Bazley's bounds for two electrons on a 3-sphere, with screened Coulomb repulsion

Two electrons on the surface of a 3-sphere in ℝ⁴ have H = −½(∇₁² + ∇₂²) + V, with V = 5/(0.25r + r³) along the chord r, for unit radius. E is the lowest level of symmetry ³Pᵉ, whose states are functions of r times x₁y₂ − x₂y₁.

Bounds are rounded outwards (lower ones down, upper ones up). Gaps and other percentages come from the printed numbers.

Write the state as f(r) times the free state with orbital momenta 1 and 1. On f, H = 3 + K + V, and means ⟨…⟩ have the weight r⁴(4 − r²)^(3/2) on [0, 2]. Here Krᵏ = ¼k(k + 8) rᵏ − k(k + 3) rᵏ⁻², so Kr² = −10 + 5r² and Kr⁴ = −28r² + 12r⁴. ⟨Krᵏ⟩ = 0 and ⟨r⟩ = μ = (4096/945)/π ≈ 1.379680 give ⟨r²⟩ = 2, ⟨r³⟩ = (24/11)μ, ⟨r⁴⟩ = 14/3, ⟨r⁵⟩ = (768/143)μ, ⟨r⁶⟩ = 12, ⟨r⁷⟩ = (2048/143)μ, ⟨r⁸⟩ = 33, ⟨r⁹⟩ = (98304/2431)μ and ⟨r¹¹⟩ = (5505024/46189)μ.

K has eigenfunctions f₀ = 1, f₁ = 1 − (1/2)r² and f₂ = 1 − (6/5)r² + (3/10)r⁴, at 0, 5 and 12, and ⟨f₁²⟩ = ⟨1 − r² + (1/4)r⁴⟩ = 1 − 2 + 7/6 = 1/6 and ⟨f₂²⟩ = ⟨1 − (12/5)r² + (51/25)r⁴ − (18/25)r⁶ + (9/100)r⁸⟩ = 1 − 24/5 + 238/25 − 216/25 + 297/100 = 1/20. If P projects on the first n, Schwarz's inequality gives Bazley's V ≥ P(PV⁻¹P)⁻¹P. K plus this smaller operator is an n × n matrix with all other levels untouched, so its levels are lower bounds. V⁻¹ = (0.25r + r³)/5 needs
⟨f₀|0.25r + r³|f₀⟩ = ⟨(1/4)r + r³⟩ = (1/4)μ + (24/11)μ = (107/44)μ
⟨f₀|0.25r + r³|f₁⟩ = ⟨(1/4)r + (7/8)r³ − (1/2)r⁵⟩ = (1/4)μ + (21/11)μ − (384/143)μ = −(301/572)μ
⟨f₁|0.25r + r³|f₁⟩ = ⟨(1/4)r + (3/4)r³ − (15/16)r⁵ + (1/4)r⁷⟩ = (1/4)μ + (18/11)μ − (720/143)μ + (512/143)μ = (19/44)μ
⟨f₀|0.25r + r³|f₂⟩ = ⟨(1/4)r + (7/10)r³ − (9/8)r⁵ + (3/10)r⁷⟩ = (1/4)μ + (84/55)μ − (864/143)μ + (3072/715)μ = (7/220)μ
⟨f₁|0.25r + r³|f₂⟩ = ⟨(1/4)r + (23/40)r³ − (59/40)r⁵ + (69/80)r⁷ − (3/20)r⁹⟩ = (1/4)μ + (69/55)μ − (5664/715)μ + (8832/715)μ − (73728/12155)μ = −(6337/48620)μ
⟨f₂|0.25r + r³|f₂⟩ = ⟨(1/4)r + (2/5)r³ − (189/100)r⁵ + (93/50)r⁷ − (279/400)r⁹ + (9/100)r¹¹⟩ = (609253/4618900)μ.
Normalized, V⁻¹ ≈ [[0.6710, −0.3557, 0.03926], [−0.3557, 0.7149, −0.3940], [0.03926, −0.3940, 0.7279]], which is inverted before rounding.
n = 1 gives the level 5/((107/44)μ) ≈ 1.490 < 5, so E − 3 ≥ 1.490.
For n = 2, inverting and adding K gives [[2.024, 1.007], [1.007, 6.900]], with lowest eigenvalue 4.462 − √(2.438² + 1.007²) ≈ 1.824 < 12, so E − 3 ≥ 1.824.
For n = 3, inverting and adding K gives [[2.2422, 1.4946, 0.6880], [1.4946, 7.9895, 1.5374], [0.6880, 1.5374, 14.1687]], with lowest eigenvalue 1.869 < 21, so E − 3 ≥ 1.869.

Rayleigh–Ritz in the same functions gives upper bounds. Here are the bounds on E − 3, with gaps relative to V's shift of this level, about 1.88.
n | lower | upper | gap
1 | 1.490 | 2.443 | 51%
2 | 1.824 | 1.904 | 4.3%
4 | 1.8768 | 1.8798 | 0.16%
8 | 1.879175 | 1.879214 | 0.0021%
16 | 1.8792053 | 1.8792070 | 9.0×10⁻⁵%
32 | 1.87920656 | 1.87920667 | 5.9×10⁻⁶%
The last step divides the gap by (9.0×10⁻⁵)/(5.9×10⁻⁶) ≈ 15 ≈ 2^3.9, and 89% of the rest is the lower bound's, measured from the middle of the final enclosure. Even functions miss the cusp f′(0)/f(0) = 5. Inner projections and Rayleigh–Ritz on 12 powers of r, odd ones included (70 ms), give 1.87920665802 ≤ E − 3 ≤ 1.87920665828. Altogether 4.87920665802 ≤ E ≤ 4.87920665828.